Closed-form bounds for a benzenoid C₃₄H₂₀ hydrocarbon of eight rings in the Hubbard model

The molecule is C₃₄H₂₀, with the SMILES c1ccc2cc3c(cc2c1)c1cc2ccc4ccccc4c2cc1c1c2ccccc2ccc31. Its 34 carbons, numbered in that order, have one π orbital each, and the 41 bonds are 1–2–…–10, 11–12–…–34, 1–10, 4–9, 6–34, 7–11, 11–24, 13–22, 16–21, 25–34 and 26–31. The Hamiltonian is H = −t Σ hᵢⱼ + U Σ nᵢ↑nᵢ↓, where hᵢⱼ = Σσ (c†ᵢσ cⱼσ + h.c.) hops along a bond. Here t = 1 and U = 6, so energies are in units of t.

We bracket E₀, the lowest energy of this finite lattice model with 34 π electrons, from the bond graph and its spectrum. Working figures are rounded, while bounds come from interval arithmetic.

Bounds are rounded outwards (lower ones down, upper ones up), and working figures to the nearest. Gaps and percentages come from the printed bounds.

The graph is bipartite, with the 17 atoms 1, 3, 5, 7, 9, 12, 14, 16, 18, 20, 22, 24, 26, 28, 30, 32 and 34 on one sublattice and 17 on the other, so by Lieb's theorem the ground state has spin 0. Its adjacency matrix A has no zero eigenvalues, and the eigenvalues are ±x, where y = x² solves y¹⁷ − 41y¹⁶ + 758y¹⁵ − … − 2401 = 0. So x = 2.61597, 2.39555, 2.29413, 2.06762, 1.84887, 1.61170, 1.59459, 1.38452, 1.37430, 1.25087, 1.14339, 1.10587, 0.94588, 0.73767, 0.70466, 0.55259 and 0.42429. Dropping the repulsion gives E₀ ≥ −2Σx ≥ −48.105.

Langer and Mattis's bound splits H − 51 by spin, into two copies of Tσ + 1.5Σsᵢ(nᵢσ − ½), where Tσ is one spin's hopping and sᵢ = 2nᵢ,−σ − 1 = ±1 is conserved. With s the diagonal matrix of those signs, each is at least −½tr√(A² + 2.25 − 1.5(As + sA)). Changing sign on one sublattice reverses only the last term, so by concavity it can be dropped:
E₀ ≥ 51 − tr√(A² + 2.25) ≈ 51 − 2(3.0155 + 2.8264 + 2.7410 + 2.5544 + 2.3808 + 2.2017 + 2.1892 + 2.0413 + 2.0344 + 1.9531 + 1.8861 + 1.8636 + 1.7733 + 1.6716 + 1.6573 + 1.5985 + 1.5589) = −20.8942, and the certified bound is E₀ ≥ −20.895.

Counting closed walks avoids the eigenvalues. From tr A² = 82, Jensen's inequality gives E₀ ≥ 51 − 34√(41/17 + 2.25) ≥ −22.410. The graph has 41 bonds, 62 two-bond paths, 95 three-bond paths, 14 three-armed stars and eight 6-cycles, so tr A⁴ = 2×41 + 4×62 = 330 and tr A⁶ = 2×41 + 12×62 + 6×95 + 12×14 + 12×8 = 1660. The Gauss rule with these moments of y = x² has nodes at the roots of 1124y² − 7345y + 6805, 1.1176 and 5.4171, with weights 23.7660 and 10.2340. It can only overestimate √(y + 2.25), whose fourth derivative is negative, so E₀ ≥ −20.951, which recovers 96% of the 1.515 that Jensen lost.

For upper bounds, let the two spins fill the negative levels of −A with opposite staggered potentials ±Δ. At Δ = 2.6, with ω = √(x² + Δ²), each eigenvalue ±x contributes −x²/ω to the hopping energy and Δ/ω to the total staggered moment.

x | eigenvalues | ω | x²/ω | Δ/ω
2.61597 | 2 | 3.68827 | 1.85542 | 0.70494
2.39555 | 2 | 3.53534 | 1.62323 | 0.73543
2.29413 | 2 | 3.46742 | 1.51785 | 0.74984
2.06762 | 2 | 3.32190 | 1.28693 | 0.78268
1.84887 | 2 | 3.19035 | 1.07146 | 0.81496
1.61170 | 2 | 3.05902 | 0.84915 | 0.84995
1.59459 | 2 | 3.05004 | 0.83367 | 0.85245
1.38452 | 2 | 2.94566 | 0.65075 | 0.88265
1.37430 | 2 | 2.94087 | 0.64223 | 0.88409
1.25087 | 2 | 2.88525 | 0.54230 | 0.90114
1.14339 | 2 | 2.84031 | 0.46028 | 0.91539
1.10587 | 2 | 2.82541 | 0.43284 | 0.92022
0.94588 | 2 | 2.76671 | 0.32338 | 0.93974
0.73767 | 2 | 2.70262 | 0.20134 | 0.96203
0.70466 | 2 | 2.69380 | 0.18433 | 0.96518
0.55259 | 2 | 2.65807 | 0.11488 | 0.97815
0.42429 | 2 | 2.63439 | 0.06834 | 0.98695

The hopping energy is −25.31676, and the moment per atom is m = 0.872105. Each atom's double occupancy is (1 − mᵢ²)/4, and uneven moments only lower the total, so this spin-density wave's repulsion is at most 51(1 − m²) ≈ 12.21108, and E₀ ≤ −13.105. A self-consistent unrestricted determinant reaches −13.131, with |n↑ − n↓| = 0.89 (1, 2, 3, 5, 8, 10, 12, 14, 15, 17, 18, 19, 20, 23, 27, 28, 29, 30, 32, 33), 0.85 (25) and 0.84 (4, 6, 7, 9, 11, 13, 16, 21, 22, 24, 26, 31, 34) on the atoms in brackets.

A product of singlets puts the six-electron ground state on the hexagons {1, 2, 3, 4, 9, 10}, {11, 12, 13, 22, 23, 24}, {16, 17, 18, 19, 20, 21} and {25, 26, 31, 32, 33, 34} (at most −2.6485 each) and the two-electron one on 5–6, 7–8, 14–15, 27–28 and 29–30 (3 − √13 = −0.6056 each). The other 12 bonds average to zero, so E₀ ≤ −13.621.

With the product of singlets, −20.895 ≤ E₀ ≤ −13.621, a gap of 53% of that state's binding energy from separate atoms. Redoing the closed-form constructions at other U, with Δ retuned (to 0, the free determinant, for U ≤ 2), gives:

U | E₀ ≥ | ≤ spin-density wave | ≤ product of singlets | gap to the best of these
0.5 | −44.096 | −43.854 | −37.928 | 0.55%
1 | −40.551 | −39.604 | −34.212 | 2.4%
2 | −34.658 | −31.104 | −27.817 | 11%
4 | −26.334 | −18.774 | −18.816 | 40%
8 | −17.151 | −10.004 | −10.553 | 63%
16 | −9.690 | −5.092 | −5.472 | 77%